Li₈²³⁺ as a square antiprism: a lower bound from the local energy, built term by term

An electron moves around these fixed nuclei, with positions (x, y, z) in bohr:
  1: charge 3 at (0.85, 0, 0.5)
  2: charge 3 at (0, 0.85, 0.5)
  3: charge 3 at (−0.85, 0, 0.5)
  4: charge 3 at (0, −0.85, 0.5)
  5: charge 3 at (0.6, 0.6, −0.5)
  6: charge 3 at (−0.6, 0.6, −0.5)
  7: charge 3 at (−0.6, −0.6, −0.5)
  8: charge 3 at (0.6, −0.6, −0.5)
E is the ground-state energy. In atomic units, without the constant repulsion between the nuclei, H = −∇²/2 + V, where V is the sum over the nuclei of −(charge)/(distance from the nucleus). Write Δ for ∇².
A variational calculation with many Gaussians gives E ≈ −22.365 (computed). The task is to prove a lower bound without a basis set.

Terms that are alike share a coefficient, and are written as sums:
  Σ is over all the nuclei
  Σ_K is over the pairs (1, 2), (1, 4), (2, 3), (3, 4), (5, 6), (5, 8), (6, 7) and (7, 8), 1.2 apart
  Σ_L is over the pairs (1, 5), (1, 8), (2, 5), (2, 6), (3, 6), (3, 7), (4, 7) and (4, 8), 1.2 apart
  Σ_M is over the pairs (1, 3), (2, 4), (5, 7) and (6, 8), 1.7 apart
  Σ_T is over the triples (1, 2, 5), (1, 4, 8), (2, 3, 6), (3, 4, 7), (5, 6, 2), (5, 8, 1), (6, 7, 3) and (7, 8, 4)
  Σ_U is over the triples (1, 2, 3), (1, 4, 3), (2, 1, 4), (2, 3, 4), (5, 6, 7), (5, 8, 7), (6, 5, 8) and (6, 7, 8)
Inside a sum, a, b and d are the electron's distances from the first, second and third nucleus. So |∇a| = 1 and Δa = 2/a, and c = ∇a·∇b is the cosine of the angle between the directions to the two nuclei. Also r² = x² + y² + z².

The local energy of φ = exp(−S) is
  W = Hφ/φ = V + ΔS/2 − |∇S|²/2.
For any state ψ, integration by parts gives ⟨ψ|H − W|ψ⟩ = ∫|∇ψ − ψ∇φ/φ|²/2 ≥ 0, so E ≥ inf W (Barta's inequality). Here S must be finite inside the region. It may have cusps, but no kink across a surface, which would add a delta function to W. W is concave in the coefficients of S, so optimizing them is a convex problem with one constraint for each configuration, and only a few constraints are active. Adding a multiple of f to S changes W at the rate Δf/2 − ∇S·∇f. It can raise the best bound by at most its coefficient times the sum of these rates, weighted by the active constraints' Lagrange multipliers. Limits are for ε → 0⁺. Where W diverges, the constraint is that its leading coefficient is not negative, and the rates are those of that coefficient. The rates use the printed coefficients. Multipliers and optimized values are only computed. The multipliers add up to 1, apart from those where W diverges, and negligible ones are left out. “Proved” means that W ≥ the bound was verified for all configurations by interval arithmetic on boxes, with 1/r as a coordinate far away, and with each pole bounded through its coefficient. Proved bounds are rounded down, and the gaps and their percentages come from the bounds and E as printed.

Start with S = α Σ(a), a product of orbitals on all the nuclei. W's poles at the nuclei must not be negative, so α ≥ 3. But far away all the ∇a are parallel, so |∇S|² tends to at least 576, and the best bound is only −288. S needs each cusp only near its own nucleus.

Each new term comes from a scan of simple ones, with additive constants sized from the variational calculation. Every candidate in turn is added, with all the coefficients roughly optimized, and one is picked by how close its bound comes to the computed E, with a penalty for a long formula. The other candidates shown are sampled afterwards, favouring those that gain, but leaving out any that beat it or nearly tie. Pairs of the candidates shown are tried too, though some may be skipped. A pair is kept only if it looks clearly better than those tried that include the term picked and have no tiny coefficient. The search also tries dropping a term that it added earlier, or changing any additive constant in it. These tries are reported only when they are adopted.

Round 1. About 120 candidates are tried for a term βf, including these:
  f = ln(Σ(exp(−2.5a))), for which, with m for the sum, ∇m = Σ((−2.5 exp(−2.5a))∇a), Δm = Σ((6.25 − 5/a) exp(−2.5a)) and Δf = Δm/m − |∇m|²/m².
  f = ln(Σ(a)), for which, with m for the sum, ∇m = Σ((1)∇a), Δm = Σ(2/a) and Δf = Δm/m − |∇m|²/m².
  f = Σ_L(ln(a² + b²)), Δf = Σ_L(12/(a² + b²) − 4a²/(a² + b²)² − 4b²/(a² + b²)² − 8abc/(a² + b²)²).
  f = Σ(a²/(2 + a)), Δf = Σ(6/(2 + a) − 6a/(2 + a)² + 2a²/(2 + a)³).
  f = Σ_L((a − b)⁴), Δf = Σ_L(8(a − b)³/a − 8(a − b)³/b + 24(1 − c)(a − b)²).
  f = Σ_K(1/(a + b)), Δf = Σ_K(−2/(a(a + b)²) − 2/(b(a + b)²) + 4(1 + c)/(a + b)³).
  f = Σ_L(ab/(a + b)), Δf = Σ_L(2a/(b(a + b)) + 2b/(a(a + b)) + 2c/(a + b) − 2a(2 + c)/(a + b)² − 2b(2 + c)/(a + b)² + 4ab(1 + c)/(a + b)³).
With all the coefficients optimized again:
  f | best β | bound
  ln(Σ(exp(−2.5a))) | −1.4 | −23.6
  ln(Σ(a)) | 20 | −176.7
  Σ_L(ln(a² + b²)) | no gain (meaning under about 1% of what is left to gain)
  Σ(a²/(2 + a)) | −4.2 | −30.1
  Σ_L((a − b)⁴) | −0.23 | −37.1
  Σ_K(1/(a + b)) | −3.6 | −35.0
  Σ_L(ab/(a + b)) | 2.3 | −26.8
Keep ln(Σ(exp(−2.5a))), so that S = α Σ(a) + β ln(Σ(exp(−2.5a))).
With β = −1.44 and α = 0.2, E ≥ −23.61 is proved, which leaves a gap of 1.2 to the computed E.
At the optimum, the active constraints are:
  (1) (0, 0, 0), 0.98 from nuclei 5, 6, 7 and 8: multiplier 0.71
  (2) (0.697, 0.697, −0.578), 0.16 from nucleus 5: multiplier 0.29

Round 2. About 110 candidates are tried for a term γf, including these:
  f = √(1 + r²), Δf = 3/√(1 + r²) − r²/((1 + r²)√(1 + r²)).
  f = ln(Σ(exp(−6a))), for which, with m for the sum, ∇m = Σ((−6 exp(−6a))∇a), Δm = Σ((36 − 12/a) exp(−6a)) and Δf = Δm/m − |∇m|²/m².
  f = Σ_K(ln(1 + ab)), Δf = Σ_K(2a/(b(1 + ab)) + 2b/(a(1 + ab)) + 2c/(1 + ab) − a²/(1 + ab)² − b²/(1 + ab)² − 2abc/(1 + ab)²).
  f = Σ_L(ab/(0.2 + a + b)), Δf = Σ_L(2a/(b(0.2 + a + b)) + 2b/(a(0.2 + a + b)) + 2c/(0.2 + a + b) − 2a(2 + c)/(0.2 + a + b)² − 2b(2 + c)/(0.2 + a + b)² + 4ab(1 + c)/(0.2 + a + b)³).
  f = Σ(ln(0.3 + a²)), Δf = Σ(6/(0.3 + a²) − 4a²/(0.3 + a²)²).
  f = Σ_M(1/(0.3 + ab)), Δf = Σ_M(−2a/(b(0.3 + ab)²) − 2b/(a(0.3 + ab)²) − 2c/(0.3 + ab)² + 2a²/(0.3 + ab)³ + 2b²/(0.3 + ab)³ + 4abc/(0.3 + ab)³).
With all the coefficients optimized again:
  f | rates at (1), (2) | weighted sum | best γ | bound
  √(1 + r²) | 1.5, −2.7 | 0.28 | 2.3 | −22.98
  ln(Σ(exp(−6a))) | 12, −9.8 | 5.7 | 0.076 | −23.20
  Σ_K(ln(1 + ab)) | 6.65, −14.6 | 0.49 | 0.51 | −23.47
  Σ_L(ab/(0.2 + a + b)) | 2.7, −7.8 | −0.35 | −0.42 | −23.44
  Σ(ln(0.3 + a²)) | 9.26, −21.4 | 0.37 | 0.16 | −23.54
  Σ_M(1/(0.3 + ab)) | −1.8, 14 | 2.8 | 0.0086 | −23.56
Keep √(1 + r²), so that S = α Σ(a) + β ln(Σ(exp(−2.5a))) + γ√(1 + r²).
With γ = 2.3, β = −1.6 and α = −0.14, E ≥ −23 is proved, which leaves a gap of 0.64.
At the optimum, the active constraints are:
  (1) (0.62, 0, −0.12), 0.66 from nucleus 1: multiplier 0.78
  (2) (0.71, 0.71, −0.56), 0.17 from nucleus 5: multiplier 0.18
  (3) (0, 0, 0), 0.98 from nuclei 5, 6, 7 and 8: multiplier 0.04

Round 3. About 110 candidates are tried for a term δf, including these:
  f = Σ_K(1/(a + b)).
  f = Σ_M(1/(a² + b²)), Δf = Σ_M(−12/(a² + b²)² + 8a²/(a² + b²)³ + 8b²/(a² + b²)³ + 16abc/(a² + b²)³).
  f = Σ_M((a − b)⁴), Δf = Σ_M(8(a − b)³/a − 8(a − b)³/b + 24(1 − c)(a − b)²).
  f = ln(Σ(exp(−4a))), for which, with m for the sum, ∇m = Σ((−4 exp(−4a))∇a), Δm = Σ((16 − 8/a) exp(−4a)) and Δf = Δm/m − |∇m|²/m².
  f = Σ_K(ln(1 + ab)).
With all the coefficients optimized again:
  f | rates at (1), (2), (3) | weighted sum | best δ | bound
  Σ_K(1/(a + b)) | −0.73, 7.2, −1.6 | 0.66 | 0.17 | −22.88
  Σ_M(1/(a² + b²)) | 0.21, 4.1, −4.2 | 0.73 | 0.020 | −22.97
  Σ_M((a − b)⁴) | 13, −96, 0 | −7.1 | −0.0099 | −22.95
  ln(Σ(exp(−4a))) | 2.4, −4.9, 3.9 | 1.1 | 0.27 | −22.71
  Σ_K(ln(1 + ab)) | 3.7, −14, 6.6 | 0.63 | 0.29 | −22.91
Keep ln(Σ(exp(−4a))), so that S = α Σ(a) + β ln(Σ(exp(−2.5a))) + γ√(1 + r²) + δ ln(Σ(exp(−4a))).
With δ = 0.27, γ = 3, β = −2.2 and α = −0.286, E ≥ −22.73 is proved, which leaves a gap of 0.37.
At the optimum, the active constraints are:
  (1) (0.44, 0.44, −0.08), 0.48 from nucleus 5: multiplier 0.75
  (2) (0.76, 0.75, −0.47), 0.22 from nucleus 5: multiplier 0.25

Round 4. About 110 candidates are tried for a term ηf, including these:
  f = z²/(1 + r²)², Δf = 2/(1 + r²)² − 28z²/(1 + r²)³ + 24r²z²/(1 + r²)⁴.
  f = Σ_K(ln(1 + ab)).
  f = Σ_M(ln(a + b)), Δf = Σ_M(2/(a(a + b)) + 2/(b(a + b)) − 2(1 + c)/(a + b)²).
  f = ln(Σ(1/(2 + a²))), for which, with m for the sum, ∇m = Σ((−2a/(2 + a²)²)∇a), Δm = Σ(8a²/(2 + a²)³ − 6/(2 + a²)²) and Δf = Δm/m − |∇m|²/m².
  f = Σ_T(abd/(a + b + d)³).
  f = Σ_M((a − b)²/(a + b)²), Δf = Σ_M(4(a − b)/(a(a + b)²) − 4(a − b)/(b(a + b)²) + 4(1 − c)/(a + b)² − 4(a − b)²/(a(a + b)³) − 4(a − b)²/(b(a + b)³) + 12(1 + c)(a − b)²/(a + b)⁴).
With all the coefficients optimized again:
  f | rates at (1), (2) | weighted sum | best η | bound
  z²/(1 + r²)² | 0.53, 0.32 | 0.48 | 0.11 | −22.66
  Σ_K(ln(1 + ab)) | 5.5, −14 | 0.63 | 0.17 | −22.64
  Σ_M(ln(a + b)) | 1.9, −7.0 | −0.33 | −0.33 | −22.62
  ln(Σ(1/(2 + a²))) | −0.449, 1.17 | −0.044 | −3.1 | −22.60
  Σ_T(abd/(a + b + d)³) | −0.13, −0.14 | −0.13 | −1.0 | −22.58
  Σ_M((a − b)²/(a + b)²) | −0.273, 0.777 | −0.011 | no gain
Keep Σ_T(abd/(a + b + d)³), so that S = α Σ(a) + β ln(Σ(exp(−2.5a))) + γ√(1 + r²) + δ ln(Σ(exp(−4a))) + η Σ_T(abd/(a + b + d)³).
With η = −1, δ = 0.24, γ = 2.8, β = −2.222 and α = −0.259, E ≥ −22.59 is proved, which leaves a gap of 0.23.
At the optimum, the active constraints are:
  (1) (0.71, 0.71, −0.16), 0.37 from nucleus 5: multiplier 0.4
  (2) (0.17, 0.17, −0.51), 0.61 from nucleus 5: multiplier 0.29
  (3) (0.33, 0.33, −0.14), 0.52 from nucleus 5: multiplier 0.27
  (4) (0.75, 0.75, −0.5), 0.21 from nucleus 5: multiplier 0.04
  (5) (0.6 + ε, 0.6, −0.5), on nucleus 5: εW → α − 2.03β − 3.86δ + 0.314η − 3 (to three digits), multiplier 0.36

Round 5. About 110 candidates are tried for a term ζf, including these:
  f = Σ_L((a − b)²/(a + b)²), Δf = Σ_L(4(a − b)/(a(a + b)²) − 4(a − b)/(b(a + b)²) + 4(1 − c)/(a + b)² − 4(a − b)²/(a(a + b)³) − 4(a − b)²/(b(a + b)³) + 12(1 + c)(a − b)²/(a + b)⁴).
  f = Σ_U(abd/(a + b + d)²).
  f = Σ(ln(0.1 + a²)), Δf = Σ(6/(0.1 + a²) − 4a²/(0.1 + a²)²).
  f = Σ_L(ln(a² + b²)).
  f = z²/√(1 + r²), Δf = −7z²/((1 + r²)√(1 + r²)) + 3r²z²/((1 + r²)²√(1 + r²)) + 2/√(1 + r²).
  f = Σ_M((a − b)⁴).
With all the coefficients optimized again:
  f | rates at (1), (2), (3), (4), (5) | weighted sum | best ζ | bound
  Σ_L((a − b)²/(a + b)²) | 3.7, −0.33, 2.9, 3.4, −6.7 | −0.11 | −0.15 | −22.577
  Σ_U(abd/(a + b + d)²) | −0.31, −0.40, 0.48, −1.4, 0.74 | 0.1 | no gain
  Σ(ln(0.1 + a²)) | −9.8, 2.9, 9.7, −21, 0 | −1.3 | −0.069 | −22.558
  Σ_L(ln(a² + b²)) | −7.3, 1.2, 15, −27, 0 | 0.40 | no gain
  z²/√(1 + r²) | 0.97, −0.81, 0.86, 0.30, 0 | 0.40 | no gain
  Σ_M((a − b)⁴) | −27, 6.2, 14, −83, −20 | −16 | −0.0046 | −22.547
Keep Σ_M((a − b)⁴), so that S = α Σ(a) + β ln(Σ(exp(−2.5a))) + γ√(1 + r²) + δ ln(Σ(exp(−4a))) + η Σ_T(abd/(a + b + d)³) + ζ Σ_M((a − b)⁴).
With ζ = −0.005, η = −1.05, δ = 0.24, γ = 2.7, β = −2.17 and α = −0.227, E ≥ −22.552 is proved, which leaves a gap of 0.19.
At the optimum, the active constraints are:
  (1) (0.24, 0.24, −0.63), 0.53 from nucleus 5: multiplier 0.48
  (2) (0.45, 0.45, −0.07), 0.48 from nucleus 5: multiplier 0.39
  (3) (0.7, 0.7, −0.67), 0.22 from nucleus 5: multiplier 0.13
  (4) (0.6 + ε, 0.6, −0.5), on nucleus 5: εW → α − 2.03β − 3.86δ + 0.314η − 19.6ζ − 3 (to three digits), multiplier 0.24

Round 6. About 100 candidates are tried for a term κf, including these:
  f = Σ_L((a − b)⁴).
  f = 1/(0.3 + r²), Δf = 8r²/(0.3 + r²)³ − 6/(0.3 + r²)².
  f = Σ(1/(0.3 + a²)), Δf = Σ(8a²/(0.3 + a²)³ − 6/(0.3 + a²)²).
  f = Σ_K(ln(a + b)), Δf = Σ_K(2/(a(a + b)) + 2/(b(a + b)) − 2(1 + c)/(a + b)²).
  f = Σ_L(ln(0.1 + (a − b)²)), Δf = Σ_L(4(a − b)/(a(0.1 + (a − b)²)) − 4(a − b)/(b(0.1 + (a − b)²)) + 4(1 − c)/(0.1 + (a − b)²) + 8(a − b)²(c − 1)/(0.1 + (a − b)²)²).
With all the coefficients optimized again:
  f | rates at (1), (2), (3), (4) | weighted sum | best κ | bound
  Σ_L((a − b)⁴) | 1.9, 7.0, −34, −14 | −4.1 | −0.016 | −22.501
  1/(0.3 + r²) | 2.8, 0.73, 3.7, 0 | 2.1 | 0.013 | −22.523
  Σ(1/(0.3 + a²)) | 3.1, −3.3, 7.5, 0 | 1.2 | 0.048 | −22.520
  Σ_K(ln(a + b)) | 0.216, 3.57, −16.1, 1.67 | −0.20 | −0.066 | −22.540
  Σ_L(ln(0.1 + (a − b)²)) | −44, −5.7, −9.9, −3.1 | −25 | −0.00082 | −22.529
Keep Σ_L((a − b)⁴), so that S = α Σ(a) + β ln(Σ(exp(−2.5a))) + γ√(1 + r²) + δ ln(Σ(exp(−4a))) + η Σ_T(abd/(a + b + d)³) + ζ Σ_M((a − b)⁴) + κ Σ_L((a − b)⁴).
With κ = −0.016, ζ = −0.015, η = −1.5, δ = 0.13, γ = 1.6, β = −1.715 and α = −0.0035, E ≥ −22.504 is proved, which leaves a gap of 0.14.

In all, S = −0.0035 Σ(a) − 1.715 ln(Σ(exp(−2.5a))) + 1.6√(1 + r²) + 0.13 ln(Σ(exp(−4a))) − 1.5 Σ_T(abd/(a + b + d)³) − 0.015 Σ_M((a − b)⁴) − 0.016 Σ_L((a − b)⁴)
gives E ≥ −22.504. The gap is 0.62% of the binding energy, −E.